A one-dimensional cluster ABCD with contact forces

The real line holds one particle A of mass 9, one particle B of mass 1, one particle C of mass 3 and a fixed centre D. H = Σpᵢ²/2mᵢ + Σgᵢⱼδ(xᵢ − xⱼ) over six pairs (ħ = 1), where g(AB) = −2, g(AC) = −2, g(AD) = −1, g(BC) = 1, g(BD) = −2 and g(CD) = 1. Is ABCD stable, and where is the bottom E of its spectrum?

Decimal bounds, including those on the margin of stability, are rounded outwards (lower ones down, upper ones up). Percentages come from the printed bounds.

A pair of reduced mass μ has the cusp exp(−κ|x|), with κ = −μg: κ(AB) = 2 × 9/10 = 9/5, κ(AC) = 2 × 9/4 = 9/2, κ(AD) = 1 × 9 = 9, κ(BC) = −1 × 3/4 = −3/4, κ(BD) = 2 × 1 = 2 and κ(CD) = −1 × 3 = −3. So AB is bound at −½ × 9/5 × 2 = −9/5, AC is bound at −½ × 9/2 × 2 = −9/2, AD is bound at −½ × 9 × 1 = −9/2 and BD is bound at −½ × 2 × 2 = −2.

Share each particle's kinetic energy equally among its attractive pairs (three for A, two for B, one for C), which then have reduced masses μ(AB) = 54/29, μ(AC) = 27/10, μ(AD) = 27 and μ(BD) = 2. Dropping the BC and CD repulsion leaves E ≥ −Σμg²/2 = −7721/290 ≥ −26.6242.

Barta: E is at least the least Hψ/ψ of any positive ψ. The product ψ of the six cusps cancels every δ, and decays in each gap at the rate a = Σκ of the pairs spanning it. With vᵢ = −∂ᵢ ln ψ/mᵢ, the twelve orderings up to reflection have
ordering | a | v | Hψ/ψ = −Σ½mv² | probability, rounded to sum to 1
ABCD | 153/10, 59/4, 8 | −17/10, 11/20, 9/4, 0 | −83/4 | 0.0029
ABDC | 153/10, 59/4, 3/4 | −17/10, 11/20, 0, 1/4 | −53/4 | 0.0314
ACBD | 153/10, 141/20, 8 | −17/10, 11/4, −19/20, 0 | −124/5 | 0.0062
ACDB | 153/10, 141/20, 61/20 | −17/10, 11/4, 0, 61/20 | −29 | 0.0161
ADBC | 153/10, 53/10, 3/4 | −17/10, 0, 91/20, 1/4 | −469/20 | 0.0873
ADCB | 153/10, 53/10, 61/20 | −17/10, 0, 3/4, 61/20 | −37/2 | 0.0215
BACD | 61/20, 59/4, 8 | −61/20, −13/10, 9/4, 0 | −397/20 | 0.0148
BADC | 61/20, 59/4, 3/4 | −61/20, −13/10, 0, 1/4 | −247/20 | 0.1573
BCAD | 61/20, 53/10, 8 | −61/20, −3/4, −3/10, 0 | −59/10 | 0.0410
BDAC | 61/20, 141/20, 3/4 | −61/20, 0, 7/10, 1/4 | −139/20 | 0.3291
CABD | 3/4, 141/20, 8 | −1/4, −7/10, −19/20, 0 | −11/4 | 0.1255
CBAD | 3/4, 53/10, 8 | −1/4, −91/20, −3/10, 0 | −217/20 | 0.1669
The least value, in ACDB, proves E ≥ −29. The probabilities go as 1/Πa, and averaging with their unrounded values gives E ≤ −10.4623.

The v need not be a gradient. Squaring ∂ᵢ + mᵢvᵢ proves E ≥ −max Σ½mv² whenever the separation speeds of two neighbours, before and after their exchange, add up to at least −2g: 4 for AB, 4 for AC, 2 for AD, −2 for BC, 4 for BD and −2 for CD. The centre D keeps v = 0. The optimum rounds to this, with v reversed and negated in mirror images.
ordering | v | Σ½mv²
ABCD | −1.07, 0.24, 2.29, 0 | 13.047
ABDC | −1.69, −0.23, 0, 0.29 | 13.00505
ACBD | −1.15, 1.68, −2.37, 0 | 12.9933
ACDB | −0.87, 2.34, 0, 1.63 | 12.9479
ADBC | −1.14, 0, 3.77, 0.15 | 12.9884
ADCB | −1.56, 0, 0.34, 1.96 | 13.0454
BACD | −3.19, −0.5, 2.12, 0 | 12.95465
BADC | −3.7, −1.16, 0, 0.12 | 12.9218
BCAD | −3.77, −1.82, −0.44, 0 | 12.94625
BDAC | −3.44, 0, 0.84, 1.63 | 13.07735
CABD | −2.25, −1.08, −0.56, 0 | 12.99935
CBAD | −0.39, −4.34, −0.86, 0 | 12.97415
In BDAC, for instance, BD has 3.44 + 0.56 = 4 with DBAC, DA has 0.84 + 1.16 = 2 with BADC and AC has 0.79 + 3.21 = 4 with BDCA. Hence E ≥ −13.07735.

For an upper bound, let the rate in a gap depend freely on the two groups that it separates: a = 13.6 for A–BCD, 3.3 for B–ACD, 2.1 for C–ABD, 10.7 for D–ABC, 14 for AB–CD, 9.8 for AC–BD and 6.1 for AD–BC.
ordering | probability, rounded to sum to 1 | v | Σ½mv² | contacts Σga
ABCD | 0.0083 | −68/45, −0.4, 1.1, 0 | 12.17 | −27.2 + 14 + 10.7 = −2.5
ABDC | 0.0425 | −68/45, −0.4, 0, 0.7 | 11.09 | −27.2 − 28 + 2.1 = −53.1
ACBD | 0.0119 | −68/45, 19/15, −0.9, 0 | 13.09 | −27.2 + 9.8 − 21.4 = −38.8
ACDB | 0.0386 | −68/45, 19/15, 0, 3.3 | 18.13 | −27.2 + 9.8 − 6.6 = −24
ADBC | 0.0975 | −68/45, 0, 4, 0.7 | 19.01 | −13.6 − 12.2 + 2.1 = −23.7
ADCB | 0.0620 | −68/45, 0, 14/15, 3.3 | 17.03 | −13.6 + 6.1 + 3.3 = −4.2
BACD | 0.0344 | −3.3, −107/90, 1.1, 0 | 13.62 | −6.6 − 28 + 10.7 = −23.9
BADC | 0.1750 | −3.3, −107/90, 0, 0.7 | 12.54 | −6.6 − 14 + 2.1 = −18.5
BCAD | 0.0788 | −3.3, −14/15, −23/45, 0 | 7.927 | 3.3 − 12.2 − 10.7 = −19.6
BDAC | 0.2500 | −3.3, 0, 77/90, 0.7 | 9.474 | −6.6 − 9.8 − 4.2 = −20.6
CABD | 0.0771 | −0.7, −77/90, −0.9, 0 | 4.434 | −4.2 − 19.6 − 21.4 = −45.2
CBAD | 0.1239 | −0.7, −4, −23/45, 0 | 9.911 | 2.1 − 12.2 − 10.7 = −20.8
The unrounded entries give E ≤ −11.4881, and sums of 3, 8 and 24 such functions give −11.6414, −11.8153 and −11.8775 (1.2 s).

Against E ≤ −11.8775, relative gaps are 124% for shared kinetic energy, 144% for Barta and 9.4% for the unrounded v, whose bound is −12.9889 (30 ms). Dropping the BC repulsion lowers that to −14.226. Dropping the CD repulsion lowers that to −14.668. Uncertified, the optimum's multipliers (and the trial state) give probability 0.197 (0.229) to BDAC, 0.172 (0.184) to BADC and 0.153 (0.120) to ADBC, the trial state's three likeliest orderings, while ⟨δ⟩ is 2.86 (2.91) for AB, 3.13 (2.58) for AC, 8.99 (9.26) for AD, 0.69 (1.10) for BC, 3.04 (3.08) for BD and 0.40 (1.50) for CD.

The same bound on the fragments gives thresholds of at least −11.2876 for C + ABD, at least −8.0001 for B + ACD, −13/2 for AC + BD, at least −5.3199 for D + ABC, −9/2 for AD + BC, at least −2.0001 for A + BCD and −9/5 for AB + CD. So ABCD is stable, by at least 0.5899, or about 5.0% of |E|.